Pairing of 23 active electrons in levels of a periodic 4×4 tight-binding lattice: quasi-spin bounds

The model keeps four levels at ε = 0, 2, 4, 6 (in model units), with room for 1, 4, 6, 4 time-reversed pairs. Of the 23 electrons, one in level 4 stays unpaired (seniority 1), and its fixed energy 6 is left out. With p_j pairs in level j, and S₊ = Σ S_j₊ creating a pair in any state,
H = 4 p₂ + 8 p₃ + 12 p₄ − G S₊S₋, G = 1.
Bound the lowest energy E in this sector.

Bounds are rounded outwards (lower ones down, upper ones up), and the terms that go into them to the safe side. Gaps come from the printed numbers, unless stated otherwise.

Blocking leaves Ω = 1, 4, 6, 3 places for 11 pairs. The levels are quasi-spins 1/2, 2, 3, 3/2, with S_j₊S_j₋ = p_j(Ω_j − p_j + 1). The Fermi sea p = (1, 4, 6, 0) gives E ≤ 64 − 1·(1·1 + 4·1 + 6·1) = 53. The total quasi-spin is ≤ 7, so its Casimir gives S₊S₋ ≤ 11·4 = 44 and E ≥ 64 − 1·44 = 20. The state φ that attains 44 fills each level to 11/14, and has energy (11/14)·100 − 44 ≤ 34.58.

Cauchy–Schwarz. Here the hole ordering S₊S₋ = S₋S₊ + 8 does better. With weights w = 0.055, 0.282, 0.392, 0.271 of sum 1, S₋S₊ ≤ Σ S_j₋S_j₊/w_j, so H ≥ Σ f_j(p_j) − 8 with convex f_j:
f₁ = −(1/0.055)(p + 1)(1 − p), increments 18.18
f₂ = 4 p − (1/0.282)(p + 1)(4 − p), increments −3.09, 4.00, 11.09, 18.18
f₃ = 8 p − (1/0.392)(p + 1)(6 − p), increments −2.20, 2.90, 8.00, 13.10, 18.20, 23.31
f₄ = 12 p − (1/0.271)(p + 1)(3 − p), increments 8.31, 15.69, 23.07
The 11 smallest increments end at 18.18 (next: 18.20) and give p = (1, 4, 4, 2), so E ≥ 0 + 16 + 6.489 + 12.929 − 8 ≥ 27.41.

Schur complement. The state φ draws 11 of 14 places without replacement, so its energy variance is (11·3/13)·[880/14 − (100/14)²] ≤ 30.048. Orthogonal to φ the quasi-spin is ≤ 6, so S₊S₋ ≤ 10·3 and H ≥ 64 − 1·30 = 34. With φ's energy rounded down, the lower root of (34.571 − E)(34 − E) = 30.048 gives E ≥ 28.79.

Two-level pieces. Write H as a sum of three pieces, each with one step of the spectrum and a share of G, so that E is at least the sum of their minima. With q pairs above level k, a piece is tridiagonal in q, for two quasi-spins that Perron–Frobenius makes maximal.
k | piece | quasi-spins | q | lowest ≥
1 | 4 q − 0.04 S₊S₋ | 1/2, 13/2 | 10 to 11 | 38.347
2 | 4 q − 0.43 S₊S₋ | 5/2, 9/2 | 6 to 9 | 8.051
3 | 4 q − 0.53 S₊S₋ | 11/2, 3/2 | 0 to 3 | −14.999
Piece 1 has diagonal (38.36, 42.68) and off-diagonal −0.04·(√33). Shifted by −38.347, its pivots are 0.0130, 0.27 > 0.
Piece 2 has diagonal (11.53, 15.53, 21.25, 28.69) and off-diagonal −0.43·(√105, √128, 9). Shifted by −8.051, its pivots are 3.48, 1.90, 0.733, 0.20 > 0.
Piece 3 has diagonal (−5.83, −8.19, −8.43, −6.55) and off-diagonal −0.53·(√33, √80, 9). Shifted by 14.999, its pivots are 9.17, 5.80, 2.69, 0.00070 > 0.
Summing all three, E ≥ 31.39.

Barta. No off-diagonal element of H is positive, so E is at least the least local energy Hψ/ψ of any ψ > 0. With the amplitude Π x_j^p_j on each placement of the 11 pairs, Hψ/ψ = Σ 2ε_j p_j − G[11 + (Σ p_j/x_j)(Σ (Ω_j − p_j) x_j)]. For x = 1, 0.815, 0.633, 0.452, the five lowest of the 16 fillings p and the highest are
(1, 4, 6, 0): 64 − 1·(11 + 15.3867·1.356) ≥ 32.135
(1, 1, 6, 3): 88 − 1·(11 + 18.3429·2.445) ≥ 32.151
(0, 2, 6, 3): 92 − 1·(11 + 18.5699·2.63) ≥ 32.161
(1, 4, 3, 3): 76 − 1·(11 + 17.2845·1.899) ≥ 32.176
(1, 2, 5, 3): 84 − 1·(11 + 17.9901·2.263) ≥ 32.288
(0, 4, 6, 1): 76 − 1·(11 + 16.5991·1.904) ≥ 33.395
So E ≥ 32.135.

The projected BCS state (S₁₊ + 0.8 S₂₊ + 0.61 S₃₊ + 0.44 S₄₊)¹¹|blocked⟩/11! has a squared norm of about 0.0238, the t¹¹ coefficient of (1 + t) (1 + 0.64 t)⁴ (1 + 0.3721 t)⁶ (1 + 0.1936 t)³. It has ⟨p⟩ ≈ 0.912, 3.47, 4.71, 1.92 and, from unrounded values, Σ 2ε_j⟨p_j⟩ ≤ 74.51684 and ⟨S₊S₋⟩ ≥ 41.99781, so E ≤ 74.51684 − 1·41.99781 ≤ 32.5191. Barta's least and greatest local energies Hψ/ψ for a converged ψ > 0 (16 components, 10 ms) give 32.5175 ≤ E ≤ 32.5176, with ⟨p⟩ ≈ 0.910, 3.46, 4.71, 1.92. That upper bound is a gain of 20.4824 on the sea, of which this projected state misses 0.0073%.

The column G = 1 gives the gap from each lower bound above to 32.5176, as a share of that gain. The other two use their own gains, and retuned, unrounded bounds.
method | G = 0.25 | G = 1 | G = 4 | time
Casimir | 838% | 61% | 12% | <1 ms
Cauchy–Schwarz | 29% | 25% | 19% | 50 ms
Schur | 696% | 18% | 0.15% | <1 ms
two-level pieces | 79% | 5.5% | 0.33% | 30 ms
Barta | 78% | 1.9% | 0.075% | 20 ms